Classical Heisenberg spins on the centred rectangular lattice, with J₁, J₂ and J₃

The infinite centred rectangular lattice consists of the integer points (x, y) with x + y even, with metric R² = x² + 2y². Each site has a classical unit vector S in three dimensions, and H = Σ J Sᵢ·Sⱼ, counting each pair once, with couplings labelled by symmetry class.

class | R² | example | pairs per site
1 | 3 | (0,0) to (1,1) | 2
2 | 4 | (0,0) to (2,0) | 1
3 | 8 | (0,0) to (0,2) | 1

Bound the ground-state energy per site, E₀, for (J₁, J₂, J₃) = (−12, −3, 7), (−4, 3, −4), (2, −1, 2) and (8, 7, 2).

Decimal bounds are rounded outwards (lower ones down, upper ones up). The field that saturates the spins is rounded up, and gaps come from the printed bounds.

The Luttinger–Tisza method relaxes |S| = 1 on every site to ⟨|S|²⟩ = 1 on average. The energy is then a quadratic form in Fourier modes, so E₀ ≥ min λ(k), where λ is Λ = ½ Σ J e^(ik·r), summed over the separations r. Here k·r = ux + vy.
Λ = 2J₁ cos u cos v + J₂ cos 2u + J₃ cos 2v

Symmetric points of the zone give:
k₁ = (0°, 0°): 2J₁ + J₂ + J₃
k₂ = (90°, 90°): −J₂ − J₃
k₃ = (0°, 180°): J₂ + J₃ − 2J₁

For (−12, −3, 7), in terms of each class's mean C = ⟨Sᵢ·Sⱼ⟩, the energy per site is E = −24C₁ − 3C₂ + 7C₃ ≥ −34. A squared sum of the spins a, b, c, … of a cluster is never negative, and averaging it over the cluster's symmetry images constrains these means. Brackets give the classes of its pairs. Elaborate squares can do better than simple ones, but are listed only where they match the best bound from λ.
On the triangle a (0,0), b (1,1), c (0,2) [ab, bc in class 1; ac in 3], ⟨|2b − a − c|²⟩ = 6 − 8C₁ + 2C₃, so L₁ = 3 − 4C₁ + C₃ ≥ 0.
On the sites of L₁, L₂ = ⟨|a − b + c|²⟩ = 3 − 4C₁ + 2C₃ ≥ 0. So E + 21 = 5L₁ + L₂ + 3(1 − C₂) ≥ 0.
In floating point, λ = −20, −4, 28 at the symmetric points. A numerical search suggests the line k = (0, q). Along it, with t = cos q, λ = 14t² − 24t − 10, which is least at t = 6/7, where it is −142/7. The least found is −142/7, at k = (0°, 31°). A grid of N steps along each reciprocal period misses at most B(2π/N)²/8, where B sums bounds on Λ's second derivatives in those phases. With B = 44, the grids N = 8, 64, 8192 (refined only where needed, in interval arithmetic) have the least λ = −20, −20.2771, −20.2857, and so prove E₀ ≥ −23.4, −20.331, −20.2858.
Coplanar spins at azimuth k·r on the site at r, with k = (0°, 31°), all at polar angle 90° (as whenever none is given), have C = (0.85717, 1, 0.46947) and E ≤ −20.2857. So −20.2858 ≤ E₀ ≤ −20.2857. Relative to the size of the upper bound, the gaps were 68% (bonds), 3.5% (squares) and 0.00049% (Luttinger–Tisza, all from the grid and rounding). The lower bound used only ⟨|S|²⟩ = 1, so it holds for every mode. The uniform mode has eigenvalue −20, so at magnetization M, E ≥ −20.2858 + 0.2858M², and a field h ≥ 0.58, which adds −hM, saturates the spins.

For (−4, 3, −4), E = −8C₁ + 3C₂ − 4C₃ ≥ −15.
On the 6-site cluster a (1,−1), b (0,0), c (2,0), d (1,1), e (0,2), f (2,2) [ab, ac, bd, cd, de, df in 1; bc, ef in 2; ad, be, cf in 3; bf, ce in a further class 5, with R² = 12; ae, af in a further class 7, with R² = 19], ⟨|2b + 2c + d − a − 2e − 2f|²⟩ = 18 − 8C₁ + 16C₂ − 18C₃ − 16C₅ + 8C₇, so 9 − 4C₁ + 8C₂ − 9C₃ − 8C₅ + 4C₇ ≥ 0. On a (1,−1), b (0,0), c (2,0), d (1,1), e (0,2), f (2,2) [ab, ac, bd, cd, de, df in 1; bc, ef in 2; ad, be, cf in 3; bf, ce in 5; ae, af in 7], ⟨|2b + 2c + e + f − a − 3d|²⟩ = 20 − 44C₁ + 10C₂ + 14C₃ + 8C₅ − 4C₇, so 10 − 22C₁ + 5C₂ + 7C₃ + 4C₅ − 2C₇ ≥ 0. Adding these two with weights 1 and 2 cancels C₅ and C₇ and leaves L₃ = 29 − 48C₁ + 18C₂ + 5C₃ ≥ 0. So E + 29/3 = (1/6)L₃ + (29/6)(1 − C₃) ≥ 0.
Here λ = −9, 1, 7 at the symmetric points. A numerical search suggests the line k = (q, 0). Along it, with t = cos q, λ = 6t² − 8t − 7, which is least at t = 2/3, where it is −29/3. The least found is −29/3, at k = (48.2°, 0°).
Coplanar spins with k = (48.2°, 0°) have C = (0.66653, −0.11147, 1) and E ≤ −9.6666. So −29/3 ≤ E₀ ≤ −9.6666. The gaps were 55% (bonds) and 0.00069% (squares, at the level of rounding).

For (2, −1, 2), E = 4C₁ − C₂ + 2C₃ ≥ −7.
On the sites of L₁, L₄ = ⟨|a + b + c|²⟩ = 3 + 4C₁ + 2C₃ ≥ 0. So E + 4 = L₄ + (1 − C₂) ≥ 0.
Here λ = 5, −1, −3 at the symmetric points. A numerical search suggests the line k = (0, q). Along it, with t = cos q, λ = 4t² + 4t − 3, which is least at t = −1/2, where it is −4. The least found is −4, at k = (0°, 120°).
Coplanar spins with k = (0°, 120°) have C = (−1/2, 1, −1/2) and E = −4. So E₀ = −4. The gaps were 75% (bonds) and 0 (squares).

For (8, 7, 2), E = 16C₁ + 7C₂ + 2C₃ ≥ −25.
On (0,0), (2,0), (1,1) [ac, bc in 1; ab in 2], L₅ = ⟨|a + b + c|²⟩ = 3 + 4C₁ + 2C₂ ≥ 0.
On the rhombus a (1,−1), b (0,0), c (2,0), d (1,1) [ab, ac, bd, cd in 1; bc in 2; ad in 3], ⟨|a + b + c + d|²⟩ = 4 + 8C₁ + 2C₂ + 2C₃, so L₆ = 2 + 4C₁ + C₂ + C₃ ≥ 0. So E + 11 = 2L₅ + 2L₆ + (1 + C₂) ≥ 0.
Here λ = 25, −9, −7 at the symmetric points. A numerical search suggests the line k = (q, 0). Along it, with t = cos q, λ = 14t² + 16t − 5, which is least at t = −4/7, where it is −67/7. The least found is −67/7, at k = (124.8°, 0°). With B = 34, the grids N = 8, 64, 8192 have the least λ = −9.3137, −9.5679, −67/7, and so prove E₀ ≥ −12.0, −9.609, −9.5715.
Coplanar spins with k = (124.8°, 0°) have C = (−0.5707, −0.3486, 1) and E ≤ −9.5714. So −9.5715 ≤ E₀ ≤ −9.5714. The gaps were 161% (bonds), 15% (squares) and 0.0010% (Luttinger–Tisza, all from the grid and rounding).